H₄³⁺ as a chain with a short middle bond, lowest π state: a lower bound from the local energy of a combination of Slater functions

An electron moves around these fixed nuclei, with positions (x, y, z) in bohr:
  1: charge 1 at (0, 0, −10.8)
  2: charge 1 at (0, 0, −3)
  3: charge 1 at (0, 0, 3)
  4: charge 1 at (0, 0, 10.8)
E is the lowest level that is odd in x. In atomic units, without the constant repulsion between the nuclei, H = −∇²/2 + V, where V is the sum over the nuclei of −(charge)/(distance from the nucleus). The lowest such state is χ = x times a positive function, as it has no nodes beyond those that its symmetry forces. Since ∇²χ = 0, ∇²(χf) = χΔf, where Δf = ∇²f + 2∇χ·∇f/χ.
A variational calculation with many Gaussians gives E ≈ −0.4822 (computed). The task is to prove a lower bound without a basis set.

Terms that are alike share a coefficient, and are written as sums:
  Σ is over all the nuclei
  Σ_B is over nuclei 2 and 3
  Σ_L is over the pairs (1, 2) and (4, 3), 7.8 apart
Inside a sum, a is the electron's distance from the first nucleus and b from the second. So |∇a| = 1 and Δa = 4/a, and c = ∇a·∇b is the cosine of the angle between the directions to the two nuclei. Also r² = x² + y² + z².

For a positive function P, which may have cusps but no kink across a surface, the local energy of φ = χP is
  W = Hφ/φ = V − ΔP/(2P).
For any state ψ of this symmetry, integration by parts gives ⟨ψ|H − W|ψ⟩ = ∫|∇ψ − ψ∇φ/φ|²/2 ≥ 0, so E ≥ inf W (Barta's inequality). If P is a linear combination of fixed functions, W ≥ a given bound is one linear constraint on the coefficients for each point, so the best bound comes from linear programs, and needs no integrals. Only a few constraints are active. Adding a multiple of f to P changes W at the rate ((V − W)f − Δf/2)/P. The sum of these rates, weighted by the active constraints' Lagrange multipliers, is the rate at which the best bound starts to change, so it gives the coefficient's sign. The exception is an f that outgrows P far away, as a negative coefficient would then make P negative. Limits are for ε → 0⁺. Where W diverges, the constraint is that its leading coefficient is not negative, and the rates are those of that coefficient. The rates use the printed coefficients. Multipliers and optimized values are only computed. The multipliers add up to 1, apart from those where W diverges, and negligible ones are left out. “Proved” means that P > 0 and W ≥ the bound were verified for all configurations by interval arithmetic on boxes, with 1/r as a coordinate far away, and with each pole bounded through its coefficient. Proved bounds are rounded down, and the gaps and their percentages come from the bounds and E as printed.

Far away, W tends to −k²/2 if P falls off as exp(−kr), so the bound can only approach E if k ≤ √(−2E) ≈ 0.982. Start with equal orbitals on all the nuclei, P = Σ(exp(−0.84a)). At a nucleus, W has a pole with coefficient 1.68/P minus the charge. For one nucleus of each kind:
  nucleus 1: P ≈ 1.001, coefficient 0.678
  nucleus 2: P ≈ 1.008, coefficient 0.667
No pole is negative, and E ≥ −0.646 is proved, which leaves a gap of 0.16 to the computed E. W is lowest at (0, 0, 0), 3.0 from nuclei 2 and 3, which is constraint (1).

Each new term comes from a scan of simple ones, with exponents and constants sized from the variational calculation. Every candidate in turn is added, with all the coefficients roughly optimized, and is set aside if that fails or makes them very large. One of the rest is picked by how close its bound comes to the computed E, with a penalty for a long formula. The other candidates shown are sampled afterwards, favouring those that gain, but leaving out any that beat it or nearly tie. Pairs of the candidates shown are tried too, though some may be skipped. A pair is kept only if it looks clearly better than those tried that include the term picked and have no tiny coefficient. The search also tries dropping a term that it added earlier. These tries are reported only when they are adopted.

Round 1. About 70 candidates are tried for a term βf, including these:
  f = z² exp(−1.5√(10 + r²)), Δf = (2 + 2.25r²z²/(10 + r²) + 1.5r²z²/((10 + r²)√(10 + r²)) − 13.5z²/√(10 + r²)) exp(−1.5√(10 + r²)).
  f = Σ_L(exp(−0.84a)/(10 + b)), Δf = Σ_L((−3.36/(a(10 + b)) + 0.7056/(10 + b) − 4/(b(10 + b)²) + 1.68c/(10 + b)² + 2/(10 + b)³) exp(−0.84a)).
  f = Σ_L((a + b)² exp(−0.42a − 0.42b)), Δf = Σ_L((8(a + b)/a − 1.68(a + b)²/a + 8(a + b)/b − 1.68(a + b)²/b + 4(1 + c) − 3.36(1 + c)(a + b) + 0.3528(1 + c)(a + b)²) exp(−0.42a − 0.42b)). It outgrows P far away, so on its own it needs β ≥ 0.
  f = exp(−1.5√(30 + r²)), Δf = (2.25r²/(30 + r²) + 1.5r²/((30 + r²)√(30 + r²)) − 7.5/√(30 + r²)) exp(−1.5√(30 + r²)).
With all the coefficients optimized again:
  f | rate at (1) | best β | bound
  z² exp(−1.5√(10 + r²)) | −0.054 | −3.6 | −0.588
  Σ_L(exp(−0.84a)/(10 + b)) | −0.000046 | no gain (meaning under about 1% of what is left to gain)
  Σ_L((a + b)² exp(−0.42a − 0.42b)) | −0.74 | no gain
  exp(−1.5√(30 + r²)) | 0.00080 | 71 | −0.594
Some of their pairs, including the one that looked best, as βf + γg:
  f | g | best β, γ | bound
  Σ_L((a + b)² exp(−0.42a − 0.42b)) | exp(−1.5√(30 + r²)) | 0.075, 560 | −0.544
  z² exp(−1.5√(10 + r²)) | Σ_L((a + b)² exp(−0.42a − 0.42b)) | −2.0, 0.0065 | −0.576
  Σ_L(exp(−0.84a)/(10 + b)) | exp(−1.5√(30 + r²)) | 15, 140 | −0.576
  z² exp(−1.5√(10 + r²)) | Σ_L(exp(−0.84a)/(10 + b)) | −1.9, 15 | −0.571
Keep Σ_L((a + b)² exp(−0.42a − 0.42b)) and exp(−1.5√(30 + r²)), so that P = Σ(exp(−0.84a)) + β Σ_L((a + b)² exp(−0.42a − 0.42b)) + γ exp(−1.5√(30 + r²)).
With γ = 600 and β = 0.07, E ≥ −0.545 is proved, which leaves a gap of 0.063.
At the optimum, the active constraints are:
  (1) (0, 0, 5.84), 2.8 from nucleus 3: multiplier 0.66
  (2) (4.46, 0, 0), 5.4 from nuclei 2 and 3: multiplier 0.34

Round 2. About 70 candidates are tried for a term δf, including these:
  f = Σ_L(b² exp(−0.84a)), Δf = Σ_L((10 − 3.36b²/a + 0.7056b² − 3.36bc) exp(−0.84a)).
  f = Σ_L(ab exp(−0.42a − 0.42b)), Δf = Σ_L((4a/b + 4b/a − 0.84a(3 + c) − 0.84b(3 + c) + 2c + 0.3528ab(1 + c)) exp(−0.42a − 0.42b)).
  f = Σ_L(exp(−0.84a − 0.42b)), Δf = Σ_L((−3.36/a − 1.68/b + 0.1764(5 + 4c)) exp(−0.84a − 0.42b)).
  f = r² exp(−0.84√(10 + r²)), Δf = (10 + 0.7056r⁴/(10 + r²) + 0.84r⁴/((10 + r²)√(10 + r²)) − 7.56r²/√(10 + r²)) exp(−0.84√(10 + r²)).
  f = Σ_B(a exp(−0.84a)), Δf = Σ_B((4/a − 5.04 + 0.7056a) exp(−0.84a)).
  f = Σ_L((a − b) exp(−0.84a)), Δf = Σ_L((4/a − 3.36(a − b)/a − 4/b + 1.68(c − 1) + 0.7056(a − b)) exp(−0.84a)).
With all the coefficients optimized again:
  f | rates at (1), (2) | weighted sum | best δ | bound
  Σ_L(b² exp(−0.84a)) | −0.64, −0.0056 | −0.42 | −0.0074 | −0.542
  Σ_L(ab exp(−0.42a − 0.42b)) | 0.043, 0.024 | 0.037 | 0.092 | −0.542
  Σ_L(exp(−0.84a − 0.42b)) | 0.0062, −0.000072 | 0.0041 | 11 | −0.538
  r² exp(−0.84√(10 + r²)) | −0.039, 0.45 | 0.13 | no gain
  Σ_B(a exp(−0.84a)) | 0.094, 0.081 | 0.090 | 0.21 | −0.531
  Σ_L((a − b) exp(−0.84a)) | 0.089, −0.0016 | 0.058 | 0.075 | −0.542
Some of their pairs, including the one that looked best, as δf + ηg:
  f | g | best δ, η | bound
  Σ_L(exp(−0.84a − 0.42b)) | Σ_L((a − b) exp(−0.84a)) | 17, −0.90 | −0.537
  Σ_L(ab exp(−0.42a − 0.42b)) | Σ_B(a exp(−0.84a)) | 0.62, 0.26 | −0.520
  Σ_L(b² exp(−0.84a)) | Σ_L(exp(−0.84a − 0.42b)) | −0.0078, 10 | −0.538
  Σ_L(exp(−0.84a − 0.42b)) | r² exp(−0.84√(10 + r²)) | 5.5, 0.10 | −0.514
Keep Σ_L(exp(−0.84a − 0.42b)) and r² exp(−0.84√(10 + r²)), so that P = Σ(exp(−0.84a)) + β Σ_L((a + b)² exp(−0.42a − 0.42b)) + γ exp(−1.5√(30 + r²)) + δ Σ_L(exp(−0.84a − 0.42b)) + ηr² exp(−0.84√(10 + r²)).
With η = 0.1, δ = 5, γ = 700 and β = 0.02, E ≥ −0.515 is proved, which leaves a gap of 0.033.
At the optimum, the active constraints are:
  (1) (3.3, 0, 2.5), 3.3 from nucleus 3: multiplier 0.79
  (2) (2.3, 0, 5.5), 3.4 from nucleus 3: multiplier 0.15
  (3) (0, 0, 0.9), 2.1 from nucleus 3: multiplier 0.06

Round 3. So far k = 0.84. Try other values in P = Σ(exp(−ka)) + β Σ_L((a + b)² exp(−0.5ka − 0.5kb)) + γ exp(−1.5√(30 + r²)) + δ Σ_L(exp(−ka − 0.5kb)) + ηr² exp(−k√(10 + r²)), optimizing the coefficients for each:
  k = 0.7: −0.508
  k = 0.78: −0.512
  k = 0.84: −0.514
  k = 0.85: −0.514
  k = 0.92: −0.519
  k = 0.98: −0.523
Keep k = 0.7, so that P = Σ(exp(−0.7a)) + β Σ_L((a + b)² exp(−0.35a − 0.35b)) + γ exp(−1.5√(30 + r²)) + δ Σ_L(exp(−0.7a − 0.35b)) + ηr² exp(−0.7√(10 + r²)).
With η = 0.04, δ = 4, γ = 900 and β = 0, E ≥ −0.509 is proved, which leaves a gap of 0.027.

In all, P = Σ(exp(−0.7a)) + 900 exp(−1.5√(30 + r²)) + 4 Σ_L(exp(−0.7a − 0.35b)) + 0.04r² exp(−0.7√(10 + r²))
gives E ≥ −0.509. The gap is 5.6% of the binding energy, −E.